Testing a local energy checked on a grid for a three-term power-law potential in two dimensions

(a) A particle in two dimensions has H = −∇² + V with V = 4r³ − r/2 + 4/r² (ħ²/2m = 1). E₀ is its lowest energy. The ground state has no node, so work among radial states. Here ∇²ψ = ψ″ + ψ′/r, with weight r. Let C be the least value of Hξ/ξ at r = 1, 2 and 3, where ξ > 0 has −ξ′/ξ = 7r/2 − 4/r. Prove or refute the claim E₀ ≥ C.
(b) A particle in two dimensions has H = −∇² + V with V = 4r³ − r/2 + 12/r² (ħ²/2m = 1). E₀ is its lowest energy with angular momentum ℓ = 2. Writing ψ = r²e^(2iθ)f(r) makes f a radial function in 6 dimensions, with ∇²f = f″ + 5f′/r and weight r⁵. Let C be the least value of Hξ/ξ at r = 1, 2 and 3, where ξ > 0 stands for f and has −ξ′/ξ = 3r − 1. Prove or refute the claim E₀ ≥ C.
(c) A particle in two dimensions has H = −∇² + V with V = 4r³ − r/2 + 16/r² (ħ²/2m = 1). E₀ is its lowest energy with angular momentum ℓ = 3. Writing ψ = r³e^(3iθ)f(r) makes f a radial function in 8 dimensions, with ∇²f = f″ + 7f′/r and weight r⁷. Let C be the least value of Hξ/ξ at r = 1, 2 and 3, where ξ > 0 stands for f and has −ξ′/ξ = r + 2. Prove or refute the claim E₀ ≥ C.

Bounds are rounded outwards (lower ones down, upper ones up). Gaps and percentages come from the rounded numbers as printed.

(a) The local energy is 4r³ − r/2 + 4/r² + 7 − (49r²/4 − 28 + 16/r²) = 4r³ − 49r²/4 − r/2 + 35 − 12/r², with the values
  r = 1: 4 − 49/4 − 1/2 + 35 − 12 = 57/4
  r = 2: 32 − 49 − 1 + 35 − 3 = 14
  r = 3: 108 − 441/4 − 3/2 + 35 − 4/3 = 359/12
so C = 14. But at r = 1/2 it is 1/2 − 49/16 − 1/4 + 35 − 48 = −253/16, which is lower, so Barta's inequality with ξ does not give C.

The state ψ = r² e^(−a²r²/2) has ⟨rⁿ⁺²⟩/⟨rⁿ⟩ = (n + 6)/(2a²) and ⟨r⟩ = 15√π/(16a), and kinetic energy a². So ⟨H⟩ = a² + 105√π/(8a³) − 15√π/(32a) + 2a², which has a minimum near a = 1.62, and a = 5/3 gives E₀ ≤ 25/9 + 567√π/200 − 9√π/32 + 50/9 < 12.860. That is less than C, so the claim is false.

A valid lower bound. For real W(r), integrating ‖ψ′ + Wψ‖² by parts gives H = A†A + U, with A = d/dr + W and U = V + div W − W², where div W = W′ + W/r (it is enough to treat ψ that vanish near r = 0). As A†A ≥ 0, E₀ ≥ inf U, and a number lies under U if the difference can be written with no negative term. With W = kr + b + a/r, U = 4r³ − k²r² − (2bk + 1/2)r − 2ak − b² + 2k + (b − 2ab)/r + (4 − a²)/r², and inf U is largest near a = −1.51, b = −1.45 and k = 3.48. For W = 87r/25 − 37/25 − 37/(25r),
  div W = 174/25 − 37/(25r) and W² = 7569r²/625 − 6438r/625 − 5069/625 + 2738/(625r) + 1369/(625r²)
  U = 4r³ − 7569r²/625 + 12251r/1250 + 9419/625 − 3663/(625r) + 1131/(625r²)
  r²(U − 38/3) = 4r⁵ − 7569r⁴/625 + 12251r³/1250 + 4507r²/1875 − 3663r/625 + 1131/625 = (r − 6/5)²[(r − 2/3)²(4r + 5293/1875) + 37r/18750 + 137/67500] + 11r²/187500 + 968r/78125 ≥ 0
so E₀ ≥ 38/3 > 12.666.

So 12.666 ≤ E₀ ≤ 12.860, a gap of 3.6% of the zero-point energy (5.42). Numerically (uncertified) E₀ ≈ 12.8010. On the same scale the lower bound misses it by 2.5%, and the upper by 1.1%. C = 14 lies above the numerical E₀ by 22% of that scale.

(b) The local energy is 4r³ − r/2 + 12/r² + (18 − 5/r) − (9r² − 6r + 1) = 4r³ − 9r² + 11r/2 + 17 − 5/r + 12/r², with the values
  r = 1: 4 − 9 + 11/2 + 17 − 5 + 12 = 49/2
  r = 2: 32 − 36 + 11 + 17 − 5/2 + 3 = 49/2
  r = 3: 108 − 81 + 33/2 + 17 − 5/3 + 4/3 = 361/6
so C = 49/2 = 24.5. But at r = 3/2 it is 27/2 − 81/4 + 33/4 + 17 − 10/3 + 16/3 = 41/2, which is lower, so Barta's inequality with ξ does not give C.

The state f = r² e^(−a²r²/2) has ⟨rⁿ⁺²⟩/⟨rⁿ⟩ = (n + 10)/(2a²) and ⟨r⟩ = 315√π/(256a), and kinetic energy 2a². So ⟨H⟩ = 2a² + 3465√π/(128a³) − 315√π/(512a) + 3a², which has a minimum near a = 1.70, and a = 7/4 gives E₀ ≤ 49/8 + 495√π/98 − 45√π/128 + 147/16 < 23.643. That is less than C, so the claim is false.

A valid lower bound. For real W(r), integrating ‖f′ + Wf‖² by parts gives H = A†A + U, with A = d/dr + W and U = V + div W − W², where div W = W′ + 5W/r (it is enough to treat f that vanish near r = 0). With W = kr + b + a/r, U = 4r³ − k²r² − (2bk + 1/2)r − 2ak − b² + 6k + (5b − 2ab)/r + (−a² + 4a + 12)/r², and inf U is largest near a = −0.993, b = −2.33 and k = 4.01. For W = 4r − 47/20 − 19/(20r),
  div W = 24 − 47/(4r) − 19/(5r²) and W² = 16r² − 94r/5 − 831/400 + 893/(200r) + 361/(400r²)
  U = 4r³ − 16r² + 183r/10 + 10431/400 − 3243/(200r) + 2919/(400r²)
  r²(U − 469/20) = 4r⁵ − 16r⁴ + 183r³/10 + 1051r²/400 − 3243r/200 + 2919/400 = (r − 1)²[4r(r − 7/5)² + (16/5)(r − 477/320)² + 871/32000] + (9/100)(r − 4/3)² ≥ 0
so E₀ ≥ 469/20 = 23.45.

So 23.450 ≤ E₀ ≤ 23.643, a gap of 2.2% of the height above the bottom of the well (8.96). Numerically (uncertified) E₀ ≈ 23.5381. On the same scale the lower bound misses it by 0.98%, and the upper by 1.2%. C = 24.5 lies above the numerical E₀ by 11% of that scale.

(c) The local energy is 4r³ − r/2 + 16/r² + (8 + 14/r) − (r² + 4r + 4) = 4r³ − r² − 9r/2 + 4 + 14/r + 16/r², with the values
  r = 1: 4 − 1 − 9/2 + 4 + 14 + 16 = 65/2
  r = 2: 32 − 4 − 9 + 4 + 7 + 4 = 34
  r = 3: 108 − 9 − 27/2 + 4 + 14/3 + 16/9 = 1727/18
so C = 65/2 = 32.5. But at r = 3/2 it is 27/2 − 9/4 − 27/4 + 4 + 28/3 + 64/9 = 449/18, which is lower, so Barta's inequality with ξ does not give C.

The state f = r² e^(−a²r²/2) has ⟨rⁿ⁺²⟩/⟨rⁿ⟩ = (n + 12)/(2a²) and ⟨r⟩ = 693√π/(512a), and kinetic energy 14a²/5. So ⟨H⟩ = 14a²/5 + 9009√π/(256a³) − 693√π/(1024a) + 16a²/5, which has a minimum near a = 1.73, and a = 7/4 gives E₀ ≤ 343/40 + 1287√π/196 − 99√π/256 + 49/5 < 29.329. That is less than C, so the claim is false.

A valid lower bound. For real W(r), integrating ‖f′ + Wf‖² by parts gives H = A†A + U, with A = d/dr + W and U = V + div W − W², where div W = W′ + 7W/r (it is enough to treat f that vanish near r = 0). With W = br + a, U = 4r³ − b²r² − (2ab + 1/2)r + 8b − a² + 7a/r + 16/r², and inf U is largest near a = −3.68 and b = 4.54. For W = 68r/15 − 11/3,
  div W = 544/15 − 77/(3r) and W² = 4624r²/225 − 1496r/45 + 121/9
  U = 4r³ − 4624r²/225 + 2947r/90 + 1027/45 − 77/(3r) + 16/r²
  r²(U − 1457/50) = 4r⁵ − 4624r⁴/225 + 2947r³/90 − 2843r²/450 − 77r/3 + 16 = (r − 6/5)²[4r(r − 7/4)² + (676/225)(r − 25/13)² + 2r²/45] + 11r³/1500 + 83r²/11250 ≥ 0
so E₀ ≥ 1457/50 = 29.14.

So 29.140 ≤ E₀ ≤ 29.329, a gap of 1.6% of the height above the bottom of the well (11.9). Numerically (uncertified) E₀ ≈ 29.2720. On the same scale the lower bound misses it by 1.1%, and the upper by 0.48%. C = 32.5 lies above the numerical E₀ by 27% of that scale.